The one-dimensional exponential model of [H–H–He–H–H]²⁺

Four electrons on a continuous line repel by w(r) = exp(−r/2), in atomic units. Fixed nuclei of charges 1, 1, 2, 1 and 1 at x = −5, −3, −1, 2 and 5 attract each with v(x) = −exp(−|x + 5|/2) − exp(−|x + 3|/2) − 2 exp(−|x + 1|/2) − exp(−|x − 2|/2) − exp(−|x − 5|/2). E is the lowest singlet, and E′ the second singlet. Nuclear repulsion is not included.

Bounds, including those on v, orbital energies and Onsager's cost, are rounded outwards (lower ones down, upper ones up). Gaps and the percentage recovered come from the printed numbers.

Cutting the line at ±13 with Neumann conditions can only lower E, and v ≥ −0.031 outside. With one, two, three or four electrons out there, their repulsion dropped and the rest bounded as below, the energy is at least −4.862 − 0.031 = −4.893, −3.778 − 2 × 0.031 = −3.840, −2.174 − 3 × 0.031 = −2.267 or −4 × 0.031 = −0.124. So a lower bound for |x| < 13 holds on the whole line, up to −4.893.

At the nuclei, v(−5) = −1 − exp(−1) − 2 exp(−2) − exp(−3.5) − exp(−5) = −1.675, v(−3) = −exp(−1) − 1 − 2 exp(−1) − exp(−2.5) − exp(−4) = −2.204, v(−1) = −exp(−2) − exp(−1) − 2 − exp(−1.5) − exp(−3) = −2.776, v(2) = −exp(−3.5) − exp(−2.5) − 2 exp(−1.5) − 1 − exp(−1.5) = −1.782 and v(5) = −exp(−5) − exp(−4) − 2 exp(−3) − exp(−1.5) − 1 = −1.348. Inside the cuts, orbitals 1 to 5 have energies of at least −2.174, −1.682, −1.406, −1.142, −0.947. Dropping w gives E ≥ −2 × 2.174 − 2 × 1.682 = −7.712.

Onsager: w is positive definite, so the four electrons with countercharges 0.4, 0.8, 1.2, 0.7 and 0.3 at −5, −3, −1, 2 and 5 have energy ≥ 0, self-terms included. In place of their repulsion, v becomes −0.6 exp(−|x + 5|/2) − 0.2 exp(−|x + 3|/2) − 0.8 exp(−|x + 1|/2) − 0.3 exp(−|x − 2|/2) − 0.7 exp(−|x − 5|/2), at a cost of ½(4 + 0.4² + 0.8² + 1.2² + 0.7² + 0.3²)w(0) + 1.28w(2) + 1.05w(3) + 0.48w(4) + 0.56w(5) + 0.36w(6) + 0.28w(7) + 0.24w(8) + 0.12w(10) ≤ 4.258. The new levels inside the cuts give E ≥ −2 × 0.756 − 2 × 0.574 − 4.258 = −6.918, recovering 40% of w's effect (about 2.00).

A preliminary trial state gives E ≤ −5.71. Bazley's inequality w ≥ P[P(w + c)⁻¹P]⁻¹P − c holds for any projection P and shift c > 0. If P keeps the orbital products with energy under the cutoff −5.71 + 6c, all others stay at or above −5.71, and a finite matrix gives the bound. Projected singly, the pairs in the orbitals (1,1,2,2), even or odd under exchange, would trade means for harmonic means:
pair | number | ⟨w⟩ | 1/⟨1/(w + 0.02)⟩ − 0.02
(1,1) even | 1 | 0.626 | 0.525
(1,2) odd | 3 | 0.433 − 0.102 ≈ 0.331 | 0.254
(1,2) even | 1 | 0.433 + 0.102 ≈ 0.535 | 0.398
(2,2) even | 1 | 0.431 | 0.228
First order is about −7.712 + 0.626 + 3 × 0.331 + 0.535 + 0.431 ≈ −5.127. The cutoff −5.59 keeps 66 singlets and gives −5.746. The best trial state's main configurations in the first eight orbitals have these uncertified weights.
orbitals | energy | in that matrix's lowest state | in the best trial state
(1,1,2,4) | −2 × 2.174 − 1.682 − 1.142 = −7.172 | 0.3226 | 0.3207
(1,1,2,2) | −2 × 2.174 − 2 × 1.682 = −7.712 | 0.1459 | 0.1522
(1,1,2,3) | −2 × 2.174 − 1.682 − 1.406 = −7.436 | 0.1527 | 0.1521
(1,1,3,3) | −2 × 2.174 − 2 × 1.406 = −7.160 | 0.0883 | 0.0818
(1,1,2,5) | −2 × 2.174 − 1.682 − 0.947 = −6.977 | 0.0875 | 0.0790
(1,1,4,4) | −2 × 2.174 − 2 × 1.142 = −6.632 | 0.0637 | 0.0616
(1,1,3,5) | −2 × 2.174 − 1.406 − 0.947 = −6.701 | 0.0458 | 0.0417
all others | – | 0.0935 | 0.1109

Rayleigh–Ritz with walls at ±13 gives upper bounds, and gaps are relative to w's effect, 2.00.
c | cutoff | Neumann states | lower | upper | gap | time
0.02 | −5.59 | 66 | −5.746 | −5.710 | 1.8% | 70 ms
0.15 | −4.81 | 189 | −5.726 | −5.713 | 0.65% | 0.096 s
0.3 | −3.91 | 539 | −5.7205 | −5.7153 | 0.26% | 0.22 s
With fewer states, Neumann cuts at ±7 give −5.744 inside and −5.482 outside, and walls there give −5.695. Neumann cuts at ±9 give −5.721 inside and −5.089 outside, and walls there give −5.715. Altogether −5.7205 ≤ E ≤ −5.7153.

The same method encloses the other state.
state | bound without w (inside the cuts) | main orbitals and weight | lower | upper | minus E
second singlet | −7.436 | (1,1,2,5), 41% | −5.5123 | −5.5075 | [0.2030, 0.2130]

Moving the five nuclei gives:
spacings | nuclear repulsion | that plus E | E′ − E
1, 1, 2, 2 | 4.4200 | [−3.1424, −3.1385] | [0.3506, 0.3623]
1.5, 1.5, 2.5, 2.5 | 3.1434 | [−3.3728, −3.3668] | [0.2544, 0.2662]
2, 2, 3, 3 | 2.28061 | [−3.4399, −3.4346] | [0.2030, 0.2130]
2.5, 2.5, 3.5, 3.5 | 1.6806 | [−3.4445, −3.4359] | [0.1606, 0.1768]
3.5, 3.5, 4.5, 4.5 | 0.9439 | [−3.3710, −3.3615] | [0.0844, 0.1079]
So along this path the total has a local minimum between (1.5, 1.5, 2.5, 2.5) and (3.5, 3.5, 4.5, 4.5).